Is the CCSD density matrix that of any state? Glyoxylic acid (C₂H₂O₃) with its O1–C1–C2–O3 dihedral at 90°, (6e, 6o)

The model geometry is planar Cs, with these bond lengths in Å: C1–O1 1.32; C1–O2 1.20; C1–C2 1.53; C2–O3 1.19; O1–H1 0.97; C2–H2 1.10. Angles: O1–C1–C2 113°, O2–C1–C2 123°, O3–C2–C1 125°, H2–C2–C1 112°, H1–O1–C1 112°. Dihedrals: O1–C1–C2–O3 0°, H1–O1–C1–C2 180°. From there the two halves turn rigidly about C1–C2, until the dihedral O1–C1–C2–O3 is 90°. H is the Coulomb Hamiltonian of 6 electrons in the 6 natural orbitals of a singlet CASSCF/6-31G solution, with 16 inner orbitals kept full. This finite model is defined by its integrals in double precision, and its lower bounds say nothing about the continuum.

Orbitals (main atomic weights):
1: σ(C1–C2); C2 2p 34%, C1 2p 32%, C1 2s 16%
2: π(C1–O2); O2 2p 67%, C1 2p 30%
3: π(C2–O3); O3 2p 60%, C2 2p 40%
4: π*(C2–O3); C2 2p 58%, O3 2p 40%
5: π*(C1–O2); C1 2p 57%, O2 2p 32%
6: σ*(C1–C2); C2 2p 27%, C1 2p 23%, C1 2s 21%

The determinant Φ with occupations |222000⟩ lies at −301.3104 hartree. E is H's lowest singlet eigenvalue, in millihartree (mEh) from there, and −E will be called the correlation energy. Which positivity conditions do the CCSD moments break, and does that take the CCSD energy below E?

Energy bounds are rounded outwards (lower ones down, upper ones up), and the Hartree–Fock, MP2, CCSD and CCSD(T) energies towards E. The bounds' gaps, and the percentages that follow, come from the printed numbers.

⟨H⟩ is linear in the one- and two-electron density matrices (the moments), so its minimum under conditions that every state obeys is a lower bound, here certified in interval arithmetic. The minimizing moments are called the optimum. With annihilators a, occupations n = a†a and their total N, ⟨B†B⟩ ≥ 0 for any linear combination B of monomials aa (D), a†a† (Q) or a†a (G). For aaa (T1) or a†aa (T2), the three-electron terms cancel in ⟨B†B + BB†⟩ ≥ 0. The moments are spin-invariant, and obey the sum rules ⟨X(N − 6)⟩ = ⟨XS_z⟩ = 0 for X = 1 or a†a.

Full CI (175 singlet functions) gives a state Ψ with the leading weights |222000⟩ 0.909, |220200⟩ 0.045, |202020⟩ 0.033, |022002⟩ 0.0079, |200220⟩ 0.0016, |121101⟩ 0.0013. Ψ proves E ≤ −95.786 and is numerically exact, so a lower bound's gap to that is its own slack. MP2, CCSD (iterated from the CISD amplitudes) and CCSD(T) are floating-point values for the same H, on the restricted Hartree–Fock solution that Φ relaxes to. Its HOMO–LUMO gap is 0.74 hartree. In mEh from Φ, it lies at −0.870, MP2 at −57.189, CCSD at −95.720 and CCSD(T) at −95.807.

The CCSD moments are symmetrized matrix elements between its left (Λ) and right states. They obey the sum rules and give its energy, but since the two states differ, squares need not be positive. Like the optima, they are uncertified. In this selection, n with no arrow counts both spins.
rounded mean of | Ψ | CCSD | DQG+T1+T2 | DQG
n₁ | 1.979 | 1.979 | 1.979 | 1.976
n₂ | 1.928 | 1.928 | 1.928 | 1.925
n₃ | 1.905 | 1.905 | 1.905 | 1.903
n₄ | 0.095 | 0.095 | 0.095 | 0.097
n₅ | 0.072 | 0.072 | 0.072 | 0.075
n₆ | 0.020 | 0.020 | 0.020 | 0.023
a†₄↑a†₄↓a₃↓a₃↑ | −0.211 | −0.211 | −0.211 | −0.213
a†₅↑a†₅↓a₂↓a₂↑ | −0.184 | −0.184 | −0.184 | −0.187
a†₆↑a†₆↓a₁↓a₁↑ | −0.092 | −0.093 | −0.092 | −0.101

An eigenvalue is the least value of a condition's mean square over B with coefficients of norm 1. For the CCSD moments:
condition | eigenvalue | its operator B
D | −0.00008 | 0.80 a₆↓a₆↑ − 0.45 a₄↓a₄↑ − 0.36 a₅↓a₅↑ − 0.10 a₃↓a₃↑ + …
Q | −0.00006 | 0.71 a†₁↑a†₁↓ − 0.53 a†₃↑a†₃↓ − 0.43 a†₂↑a†₂↓ − 0.11 a†₄↑a†₄↓ + …
G | −0.00017 | 0.44 a†₁↑a₆↑ + 0.44 a†₁↓a₆↓ − 0.38 a†₂↑a₅↑ − 0.38 a†₂↓a₅↓ + 0.38 a†₃↑a₄↑ + …
T1 | above −10⁻⁵ | –
T2 | −0.00030 | 0.55 n₄↑a₃↑ + 0.54 n₄↓a₃↑ − 0.39 n₃↓a₃↑ − 0.32 a†₃↓a₄↓a₄↑ + 0.13 n₆↓a₃↑ + …

CCSD violates D, for example on orbitals 1 [σ(C1–C2)], 3 [π(C2–O3)], 4 [π*(C2–O3)] and 6 [σ*(C1–C2)]. Take B₁ = a₃↓a₁↑, B₂ = a₃↑a₁↓ and B₃ = a₆↓a₄↑.
rounded mean of | Ψ | CCSD
B₁†B₁ = n₁↑n₃↓ | 0.943278 | 0.942821
B₂†B₂ = n₁↓n₃↑ | 0.943278 | 0.942821
B₃†B₃ = n₄↑n₆↓ | 0.001139 | 0.000693
B₁†B₂ = a†₁↑a†₃↓a₃↑a₁↓ | −0.000673 | −0.000690
B₁†B₃ = a†₁↑a†₃↓a₆↓a₄↑ | 0.018356 | 0.018571
B₂†B₃ = a†₁↓a†₃↑a₆↓a₄↑ | −0.017997 | −0.017920
For B = B₁ − B₂ − 48B₃, the last column gives ⟨B†B⟩ = 0.942821 + 0.942821 + 2304×0.000693 + 2×0.000690 − 96×0.018571 − 96×0.017920 = −0.019442, against 1.022270 in Ψ.

CCSD violates Q, for example on orbitals 2 [π(C1–O2)], 3 [π(C2–O3)], 4 [π*(C2–O3)] and 5 [π*(C1–O2)]. Take B₁ = a†₄↑a†₅↑ and B₂ = a†₂↑a†₃↑.
rounded mean of | Ψ | CCSD
B₁†B₁ = (1−n₄↑)(1−n₅↑) = 1 − n₄↑ − n₅↑ + n₄↑n₅↑ | 0.917834 | 0.916202
B₂†B₂ = (1−n₂↑)(1−n₃↑) = 1 − n₂↑ − n₃↑ + n₂↑n₃↑ | 0.001697 | 0.000014
B₁†B₂ = a₅↑a₄↑a†₂↑a†₃↑ = a†₂↑a†₃↑a₅↑a₄↑ | 0.004267 | 0.004387
In the last column the cross term's size exceeds the Cauchy–Schwarz limit √(0.916202×0.000014) = 0.003581. For B = B₁ − 152B₂, ⟨B†B⟩ = 0.916202 + 23104×0.000014 − 304×0.004387 = −0.093990, against 38.828154 in Ψ.

CCSD violates G, for example on orbitals 1 [σ(C1–C2)], 3 [π(C2–O3)], 4 [π*(C2–O3)] and 6 [σ*(C1–C2)]. Take B₁ = a†₆↓a₃↓, B₂ = a†₄↓a₁↓ and B₃ = a†₃↑a₆↑.
rounded mean of | Ψ | CCSD
B₁†B₁ = n₃↓(1−n₆↓) = n₃↓ − n₃↓n₆↓ | 0.943268 | 0.942797
B₂†B₂ = n₁↓(1−n₄↓) = n₁↓ − n₁↓n₄↓ | 0.942961 | 0.942501
B₃†B₃ = (1−n₃↑)n₆↑ = n₆↑ − n₃↑n₆↑ | 0.000822 | 0.000372
B₁†B₂ = a†₃↓a₆↓a†₄↓a₁↓ = −a†₃↓a†₄↓a₆↓a₁↓ | −0.000260 | −0.000263
B₁†B₃ = a†₃↓a₆↓a†₃↑a₆↑ = a†₃↑a†₃↓a₆↓a₆↑ | −0.003668 | −0.003630
B₂†B₃ = a†₁↓a₄↓a†₃↑a₆↑ = a†₁↓a†₃↑a₆↑a₄↓ | 0.018356 | 0.018571
For B = B₁ − 4B₂ + 192B₃, the last column gives ⟨B†B⟩ = 0.942797 + 16×0.942501 + 36864×0.000372 + 8×0.000263 − 384×0.003630 − 1536×0.018571 = −0.180651, against 16.731604 in Ψ.

The lower bounds L are:
conditions | L | gap over −E | seconds
DQ | −283.754 | 196% | 0.08
DQG | −100.164 | 4.6% | 0.1
DQG+T1 | −96.338 | 0.58% | 0.3
DQG+T1+T2 | −95.821 | 0.037% | 1.7
Each comes with an identity ⟨H⟩ − L = a sum of squares, which holds for any moments that obey the sum rules. Split by condition, the certificates found give, in mEh:
certificate | moments | D | Q | G | T1 | T2 | rounding | ⟨H⟩ − L
DQ | Ψ | 55.153 | 132.814 | – | – | – | 0.001 | 187.968
DQ | CCSD | 55.290 | 132.744 | – | – | – | 0.000 | 188.034
DQG | Ψ | 0.719 | 0.284 | 3.374 | – | – | 0.001 | 4.378
DQG | CCSD | 0.674 | 0.268 | 3.502 | – | – | 0.000 | 4.444
DQG+T1 | Ψ | 0.028 | 0.028 | 0.259 | 0.235 | – | 0.002 | 0.552
DQG+T1 | CCSD | 0.008 | 0.020 | 0.337 | 0.254 | – | −0.001 | 0.618
DQG+T1+T2 | Ψ | 0.001 | 0.000 | 0.016 | 0.000 | 0.017 | 0.001 | 0.035
DQG+T1+T2 | CCSD | 0.000 | 0.002 | 0.047 | 0.000 | 0.052 | 0.000 | 0.101

CCSD is at least 0.066 mEh above E (about 0.069% of −E), although no state has its moments. CCSD(T) lies within the last pair of printed bounds, which do not say on which side of E it is. MP2 is at least 38.597 mEh above E (about 40% of −E).